# Squares that vanish on the high-spin state: the three half-filled orbitals of MnSe at 2.04 Å, taken as a quartet

MnSe, with its nuclei 2.04 Å apart along z. We keep 3 electrons in 3 localized ROHF/def2-TZVP orbitals of the quartet, and freeze the other 56. Half filled in the mean field: 1 = dyz(Mn), 2 = dxz(Mn), 3 = dz²(Mn).

H = Σ h_pq E_pq + ½ Σ (pq|rs) (E_pq E_rs − δ_qr E_ps), where E_pq = a†_p↑ a_q↑ + a†_p↓ a_q↓. It is defined by these rounded integrals, in millihartree, with h_pq = h_qp and (pq|rs) = (qp|rs) = (rs|pq). Any others are zero.
h11 = −2037, h22 = −2037, h33 = −2028
(11|11) = 806, (11|22) = 744, (11|33) = 742, (22|22) = 806, (22|33) = 742, (33|33) = 763
(12|12) = 31, (13|13) = 21, (23|23) = 21

Proved bounds are rounded outwards. Means, estimates and other approximate numbers below are rounded one at a time, so a list of them can miss its exact total in the last digit, and one that shows as zero may just be small.

The determinant |↑↑↑⟩, with every spin up, is the only one with its spin, so it is an exact eigenstate. Its energy is E₀ = −2037 − 2037 − 2028 + 744 + 742 + 742 − 31 − 21 − 21 = −3947. Is it the lowest state of 3 electrons, and by how much? The aim is to decide that by writing H − E₀ as a sum of squares |A|² = A†A with nothing left over.

Diagonalizing in floating point finds no lower state, so try to prove that there is none.

## Which squares can appear

The squares must add up to zero in this state, so each A must annihilate it. Write E12 for E_pq with p = 1 and q = 2, n1 = E11 and T12 = E12 + E21. The state has no singlet pair to remove and no room to add one, so P_pp = a_p↓ a_p↑ and P_pq = a_q↓ a_p↑ + a_p↓ a_q↑ annihilate it, and so do their adjoints. No electron can move either, so E_pq − δ_pq annihilates it too. Operators that remove a triplet pair don't, so the repulsion of triplet pairs has to be disposed of in some other way. Between the pairs pq and rs it is (pr|qs) − (ps|qr), with the lower triangle
12: 713
13: 0, 721
23: 0, 0, 721

## Cancelling the triplet repulsion

Each electron has two partners, so for any symmetric matrix λ we may subtract λ(1) + λ(2) from the repulsion of every pair if we add 2 λ to h. With three orbitals, λ has just as many elements as the triplet matrix, and cancels it exactly. The diagonal needs λ_pp + λ_qq = (pp|qq) − (pq|pq), and the rest λ_pq = (pq|rr) − (pr|rq), where r is the third orbital:
λ11 = 356.5, λ22 = 356.5, λ33 = 364.5

What remains is H − E₀ = Σ M_xy P_x†P_y + f. Between the pairs pq and rs, M is half of (pr|qs) + (ps|qr) for the shifted repulsion:
P11: 93
P22: 31, 93
P33: 21, 21, 34
P12: 0, 0, 0, 31
P13: 0, 0, 0, 0, 21
P23: 0, 0, 0, 0, 0, 21
The one-electron part f vanishes in the high-spin state. With its highest level taken as zero, it is
f = 50 − 25 n1 − 25 n2

## Paying for the one-electron part

Let N_s = Σ |P_pp|² + ½ Σ_{p<q} |P_pq|² count the singlet pairs. It equals (3.75 − S(S + 1))/2 for total spin S, and so does the same sum for the adjoints. Call the margin of a matrix the largest γ for which its quadratic form is still a sum of squares after subtracting γ N_s. It is the lowest eigenvalue between normalized pairs, which we round down and check exactly. M has the margin 25, but f favours pairing the electrons in its lowest eigenvectors, and has to be paid for first.

The squares of the adjoints supply one-electron terms. For different p, q and r,
P_pp P_pp† − P_pp† P_pp = 1 − n_p
P_pq P_pq† − P_pq† P_pq = 2 − n_p − n_q
P_pq P_pp† − P_pp† P_pq = −E_pq
P_rq P_rp† − P_rp† P_rq = −E_pq
So look for a symmetric Q with Σ Q_xy (P_y P_x† − P_x† P_y) = f, up to a multiple of the fixed number of electrons. Then what remains is Σ Q_xy P_y P_x† + Σ (M − Q)_xy P_x†P_y. The simplest solution pays for each level with its own P_pp, and for each hop with the P_pp of the lower of its two orbitals:
Q(P11, P11) = 25, Q(P22, P22) = 25
Q has the margin 0 and M − Q has 22.4, so H − E₀ ≥ 22.4 N_s.

There are more unknowns than equations, so the other pairs can share the load. A numerical search for the largest total margin reaches about 25.1 (computed, not proved), and its rounded Q is
Q(P11, P11) = 8, Q(P22, P22) = 8, Q(P33, P33) = 1, Q(P12, P12) = 18, Q(P11, P33) = 2, Q(P22, P33) = 2
Q has the margin 0 and M − Q has 25, so H − E₀ ≥ 25 N_s.

## Result

So it is proved that the multiplet with S = 3/2 is the only ground state of this Hamiltonian, as Hund's first rule would suggest, with the energy −3947 exactly, and that every other spin lies above it by at least the amount in the table. Only these orbitals take part, and they were optimized for one spin, so this doesn't settle the molecule's own spin.
The last column comes from diagonalizing in floating point, and isn't part of the proof.

| S | N_s | lower bound on its energy minus E₀ | computed |
| --- | --- | --- | --- |
| 1/2 | 1.5 | 37.5 | 63.0 |

# The same method for the three half-filled orbitals of MnSe at 3.80 Å, taken as a quartet

MnSe, with its nuclei 3.80 Å apart along z. We keep 3 electrons in 3 localized ROHF/def2-TZVP orbitals of the quartet, and freeze the other 56. Half filled in the mean field: 1 = py(Se), 2 = px(Se), 3 = s(Mn).

H = Σ h_pq E_pq + ½ Σ (pq|rs) (E_pq E_rs − δ_qr E_ps), where E_pq = a†_p↑ a_q↑ + a†_p↓ a_q↓. It is defined by these rounded integrals, in millihartree, with h_pq = h_qp and (pq|rs) = (qp|rs) = (rs|pq). Any others are zero.
h11 = −942, h22 = −942, h33 = −463
(11|11) = 436, (11|22) = 385, (11|33) = 131, (22|22) = 436, (22|33) = 131, (33|33) = 243
(12|12) = 25, (13|13) = 1, (23|23) = 1

The determinant |↑↑↑⟩, with every spin up, is the only one with its spin, so it is an exact eigenstate. Its energy is E₀ = −942 − 942 − 463 + 385 + 131 + 131 − 25 − 1 − 1 = −1727. Is it the lowest state of 3 electrons, and by how much? The aim is to decide that by writing H − E₀ as a sum of squares |A|² = A†A with nothing left over.

Diagonalizing in floating point finds no lower state, so try to prove that there is none.

## Which squares can appear

The state has no singlet pair to remove and no room to add one, so P_pp = a_p↓ a_p↑ and P_pq = a_q↓ a_p↑ + a_p↓ a_q↑ annihilate it, and so do their adjoints. Operators that remove a triplet pair don't, so the repulsion of triplet pairs has to be disposed of in some other way. Between the pairs pq and rs it is (pr|qs) − (ps|qr), with the lower triangle
12: 360
13: 0, 130
23: 0, 0, 130

## Cancelling the triplet repulsion

Each electron has two partners, so for any symmetric matrix λ we may subtract λ(1) + λ(2) from the repulsion of every pair if we add 2 λ to h. The diagonal needs λ_pp + λ_qq = (pp|qq) − (pq|pq), and the rest λ_pq = (pq|rr) − (pr|rq), where r is the third orbital:
λ11 = 180, λ22 = 180, λ33 = −50

What remains is H − E₀ = Σ M_xy P_x†P_y + f. Between the pairs pq and rs, M is half of (pr|qs) + (ps|qr) for the shifted repulsion:
P11: 76
P22: 25, 76
P33: 1, 1, 343
P12: 0, 0, 0, 25
P13: 0, 0, 0, 0, 1
P23: 0, 0, 0, 0, 0, 1
The one-electron part f vanishes in the high-spin state. With its highest level taken as zero, it is
f = 38 − 19 n1 − 19 n2

## Paying for the one-electron part

Let N_s = Σ |P_pp|² + ½ Σ_{p<q} |P_pq|² count the singlet pairs. It equals (3.75 − S(S + 1))/2 for total spin S, and so does the same sum for the adjoints. M has the margin 2, but f favours pairing the electrons in its lowest eigenvectors, and has to be paid for first.

The simplest solution pays for each level with its own P_pp, and for each hop with the P_pp of the lower of its two orbitals:
Q(P11, P11) = 19, Q(P22, P22) = 19
Q has the margin 0 and M − Q has 2, so H − E₀ ≥ 2 N_s.

A numerical search for the largest total margin reaches about 2.0 (computed, not proved), and its rounded Q gains nothing over the simplest solution, so we keep the simplest one.

## Result

So it is proved that the multiplet with S = 3/2 is the only ground state of this Hamiltonian, as Hund's first rule would suggest, with the energy −1727 exactly, and that every other spin lies above it by at least the amount in the table. Only these orbitals take part, and they were optimized for one spin, so this doesn't settle the molecule's own spin.
The last column comes from diagonalizing in floating point, and isn't part of the proof.

| S | N_s | lower bound on its energy minus E₀ | computed |
| --- | --- | --- | --- |
| 1/2 | 1.5 | 3 | 3.0 |

# The same method for the three half-filled orbitals of MnH⁻ at 1.47 Å, taken as a quartet

MnH⁻, with its nuclei 1.47 Å apart along z. We keep 3 electrons in 3 localized ROHF/def2-SVP orbitals of the quartet, and freeze the other 24. Half filled in the mean field: 1 = dyz(Mn), 2 = dxz(Mn), 3 = dx²−y²(Mn).

H = Σ h_pq E_pq + ½ Σ (pq|rs) (E_pq E_rs − δ_qr E_ps), where E_pq = a†_p↑ a_q↑ + a†_p↓ a_q↓. It is defined by these rounded integrals, in millihartree, with h_pq = h_qp and (pq|rs) = (qp|rs) = (rs|pq). Any others are zero.
h11 = −1877, h22 = −1877, h33 = −1808
(11|11) = 862, (11|22) = 795, (11|33) = 789, (22|22) = 862, (22|33) = 789, (33|33) = 849
(12|12) = 33, (13|13) = 33, (23|23) = 33

The determinant |↑↑↑⟩, with every spin up, is the only one with its spin, so it is an exact eigenstate. Its energy is E₀ = −1877 − 1877 − 1808 + 795 + 789 + 789 − 33 − 33 − 33 = −3288. Is it the lowest state of 3 electrons, and by how much? The aim is to decide that by writing H − E₀ as a sum of squares |A|² = A†A with nothing left over.

Diagonalizing in floating point finds no lower state, so try to prove that there is none.

## Which squares can appear

The state has no singlet pair to remove and no room to add one, so P_pp = a_p↓ a_p↑ and P_pq = a_q↓ a_p↑ + a_p↓ a_q↑ annihilate it, and so do their adjoints. Operators that remove a triplet pair don't, so the repulsion of triplet pairs has to be disposed of in some other way. Between the pairs pq and rs it is (pr|qs) − (ps|qr), with the lower triangle
12: 762
13: 0, 756
23: 0, 0, 756

## Cancelling the triplet repulsion

Each electron has two partners, so for any symmetric matrix λ we may subtract λ(1) + λ(2) from the repulsion of every pair if we add 2 λ to h. The diagonal needs λ_pp + λ_qq = (pp|qq) − (pq|pq), and the rest λ_pq = (pq|rr) − (pr|rq), where r is the third orbital:
λ11 = 381, λ22 = 381, λ33 = 375

What remains is H − E₀ = Σ M_xy P_x†P_y + f. Between the pairs pq and rs, M is half of (pr|qs) + (ps|qr) for the shifted repulsion:
P11: 100
P22: 33, 100
P33: 33, 33, 99
P12: 0, 0, 0, 33
P13: 0, 0, 0, 0, 33
P23: 0, 0, 0, 0, 0, 33
The one-electron part f vanishes in the high-spin state. With its highest level taken as zero, it is
f = 114 − 57 n1 − 57 n2

## Paying for the one-electron part

Let N_s = Σ |P_pp|² + ½ Σ_{p<q} |P_pq|² count the singlet pairs. It equals (3.75 − S(S + 1))/2 for total spin S, and so does the same sum for the adjoints. M has the margin 66, but f favours pairing the electrons in its lowest eigenvectors, and has to be paid for first.

The simplest solution pays for each level with its own P_pp, and for each hop with the P_pp of the lower of its two orbitals:
Q(P11, P11) = 57, Q(P22, P22) = 57
Q has the margin 0 and M − Q has 10, so H − E₀ ≥ 10 N_s.

A numerical search for the largest total margin reaches about 42.6 (computed, not proved), and its rounded Q is
Q(P11, P11) = 50, Q(P22, P22) = 50, Q(P33, P33) = 5, Q(P12, P12) = 12, Q(P11, P22) = 26, Q(P11, P33) = 14, Q(P22, P33) = 14
Q has the margin −0.2 and M − Q has 42, so H − E₀ ≥ 41.8 N_s.

## Result

So it is proved that the multiplet with S = 3/2 is the only ground state of this Hamiltonian, as Hund's first rule would suggest, with the energy −3288 exactly, and that every other spin lies above it by at least the amount in the table. Only these orbitals take part, and they were optimized for one spin, so this doesn't settle the molecule's own spin.
The last column comes from diagonalizing in floating point, and isn't part of the proof.

| S | N_s | lower bound on its energy minus E₀ | computed |
| --- | --- | --- | --- |
| 1/2 | 1.5 | 62.7 | 67.1 |

# The same method for the three half-filled orbitals of MnH⁻ at 2.65 Å, taken as a quartet

MnH⁻, with its nuclei 2.65 Å apart along z. We keep 3 electrons in 3 localized ROHF/def2-SVP orbitals of the quartet, and freeze the other 24. Half filled in the mean field: 1 = dyz(Mn), 2 = dxz(Mn), 3 = dx²−y²(Mn).

H = Σ h_pq E_pq + ½ Σ (pq|rs) (E_pq E_rs − δ_qr E_ps), where E_pq = a†_p↑ a_q↑ + a†_p↓ a_q↓. It is defined by these rounded integrals, in millihartree, with h_pq = h_qp and (pq|rs) = (qp|rs) = (rs|pq). Any others are zero.
h11 = −2002, h22 = −2002, h33 = −1920
(11|11) = 882, (11|22) = 813, (11|33) = 804, (22|22) = 882, (22|33) = 804, (33|33) = 863
(12|12) = 34, (13|13) = 34, (23|23) = 34

The determinant |↑↑↑⟩, with every spin up, is the only one with its spin, so it is an exact eigenstate. Its energy is E₀ = −2002 − 2002 − 1920 + 813 + 804 + 804 − 34 − 34 − 34 = −3605. Is it the lowest state of 3 electrons, and by how much? The aim is to decide that by writing H − E₀ as a sum of squares |A|² = A†A with nothing left over.

Diagonalizing in floating point finds no lower state, so try to prove that there is none.

## Which squares can appear

The state has no singlet pair to remove and no room to add one, so P_pp = a_p↓ a_p↑ and P_pq = a_q↓ a_p↑ + a_p↓ a_q↑ annihilate it, and so do their adjoints. Operators that remove a triplet pair don't, so the repulsion of triplet pairs has to be disposed of in some other way. Between the pairs pq and rs it is (pr|qs) − (ps|qr), with the lower triangle
12: 779
13: 0, 770
23: 0, 0, 770

## Cancelling the triplet repulsion

Each electron has two partners, so for any symmetric matrix λ we may subtract λ(1) + λ(2) from the repulsion of every pair if we add 2 λ to h. The diagonal needs λ_pp + λ_qq = (pp|qq) − (pq|pq), and the rest λ_pq = (pq|rr) − (pr|rq), where r is the third orbital:
λ11 = 389.5, λ22 = 389.5, λ33 = 380.5

What remains is H − E₀ = Σ M_xy P_x†P_y + f. Between the pairs pq and rs, M is half of (pr|qs) + (ps|qr) for the shifted repulsion:
P11: 103
P22: 34, 103
P33: 34, 34, 102
P12: 0, 0, 0, 34
P13: 0, 0, 0, 0, 34
P23: 0, 0, 0, 0, 0, 34
The one-electron part f vanishes in the high-spin state. With its highest level taken as zero, it is
f = 128 − 64 n1 − 64 n2

## Paying for the one-electron part

Let N_s = Σ |P_pp|² + ½ Σ_{p<q} |P_pq|² count the singlet pairs. It equals (3.75 − S(S + 1))/2 for total spin S, and so does the same sum for the adjoints. M has the margin 68, but f favours pairing the electrons in its lowest eigenvectors, and has to be paid for first.

The simplest solution pays for each level with its own P_pp, and for each hop with the P_pp of the lower of its two orbitals:
Q(P11, P11) = 64, Q(P22, P22) = 64
Q has the margin 0 and M − Q has 5, so H − E₀ ≥ 5 N_s.

A numerical search for the largest total margin reaches about 40.8 (computed, not proved), and its rounded Q is
Q(P11, P11) = 55, Q(P22, P22) = 55, Q(P33, P33) = 5, Q(P12, P12) = 14, Q(P11, P22) = 27, Q(P11, P33) = 14, Q(P22, P33) = 14
Q has the margin 0 and M − Q has 40, so H − E₀ ≥ 40 N_s.

## Result

So it is proved that the multiplet with S = 3/2 is the only ground state of this Hamiltonian, as Hund's first rule would suggest, with the energy −3605 exactly, and that every other spin lies above it by at least the amount in the table. Only these orbitals take part, and they were optimized for one spin, so this doesn't settle the molecule's own spin.
The last column comes from diagonalizing in floating point, and isn't part of the proof.

| S | N_s | lower bound on its energy minus E₀ | computed |
| --- | --- | --- | --- |
| 1/2 | 1.5 | 60 | 64.5 |

# The same method for the three half-filled orbitals of MnH⁻ at 3.80 Å, taken as a quartet

MnH⁻, with its nuclei 3.80 Å apart along z. We keep 3 electrons in 3 localized ROHF/def2-SVP orbitals of the quartet, and freeze the other 24. Half filled in the mean field: 1 = dyz(Mn), 2 = dxz(Mn), 3 = dx²−y²(Mn).

H = Σ h_pq E_pq + ½ Σ (pq|rs) (E_pq E_rs − δ_qr E_ps), where E_pq = a†_p↑ a_q↑ + a†_p↓ a_q↓. It is defined by these rounded integrals, in millihartree, with h_pq = h_qp and (pq|rs) = (qp|rs) = (rs|pq). Any others are zero.
h11 = −2060, h22 = −2060, h33 = −1976
(11|11) = 882, (11|22) = 813, (11|33) = 805, (22|22) = 882, (22|33) = 805, (33|33) = 865
(12|12) = 34, (13|13) = 34, (23|23) = 34

The determinant |↑↑↑⟩, with every spin up, is the only one with its spin, so it is an exact eigenstate. Its energy is E₀ = −2060 − 2060 − 1976 + 813 + 805 + 805 − 34 − 34 − 34 = −3775. Is it the lowest state of 3 electrons, and by how much? The aim is to decide that by writing H − E₀ as a sum of squares |A|² = A†A with nothing left over.

Diagonalizing in floating point finds no lower state, so try to prove that there is none.

## Which squares can appear

The state has no singlet pair to remove and no room to add one, so P_pp = a_p↓ a_p↑ and P_pq = a_q↓ a_p↑ + a_p↓ a_q↑ annihilate it, and so do their adjoints. Operators that remove a triplet pair don't, so the repulsion of triplet pairs has to be disposed of in some other way. Between the pairs pq and rs it is (pr|qs) − (ps|qr), with the lower triangle
12: 779
13: 0, 771
23: 0, 0, 771

## Cancelling the triplet repulsion

Each electron has two partners, so for any symmetric matrix λ we may subtract λ(1) + λ(2) from the repulsion of every pair if we add 2 λ to h. The diagonal needs λ_pp + λ_qq = (pp|qq) − (pq|pq), and the rest λ_pq = (pq|rr) − (pr|rq), where r is the third orbital:
λ11 = 389.5, λ22 = 389.5, λ33 = 381.5

What remains is H − E₀ = Σ M_xy P_x†P_y + f. Between the pairs pq and rs, M is half of (pr|qs) + (ps|qr) for the shifted repulsion:
P11: 103
P22: 34, 103
P33: 34, 34, 102
P12: 0, 0, 0, 34
P13: 0, 0, 0, 0, 34
P23: 0, 0, 0, 0, 0, 34
The one-electron part f vanishes in the high-spin state. With its highest level taken as zero, it is
f = 136 − 68 n1 − 68 n2

## Paying for the one-electron part

Let N_s = Σ |P_pp|² + ½ Σ_{p<q} |P_pq|² count the singlet pairs. It equals (3.75 − S(S + 1))/2 for total spin S, and so does the same sum for the adjoints. M has the margin 68, but f favours pairing the electrons in its lowest eigenvectors, and has to be paid for first.

The simplest solution pays for each level with its own P_pp, and for each hop with the P_pp of the lower of its two orbitals:
Q(P11, P11) = 68, Q(P22, P22) = 68
Q has the margin 0 and M − Q has 1, so H − E₀ ≥ N_s.

A numerical search for the largest total margin reaches about 38.4 (computed, not proved), and its rounded Q is
Q(P11, P11) = 58, Q(P22, P22) = 58, Q(P33, P33) = 5, Q(P12, P12) = 15, Q(P11, P22) = 27, Q(P11, P33) = 14, Q(P22, P33) = 14
Q has the margin 0 and M − Q has 38, so H − E₀ ≥ 38 N_s.

## Result

So it is proved that the multiplet with S = 3/2 is the only ground state of this Hamiltonian, as Hund's first rule would suggest, with the energy −3775 exactly, and that every other spin lies above it by at least the amount in the table. Only these orbitals take part, and they were optimized for one spin, so this doesn't settle the molecule's own spin.
The last column comes from diagonalizing in floating point, and isn't part of the proof.

| S | N_s | lower bound on its energy minus E₀ | computed |
| --- | --- | --- | --- |
| 1/2 | 1.5 | 57 | 60.9 |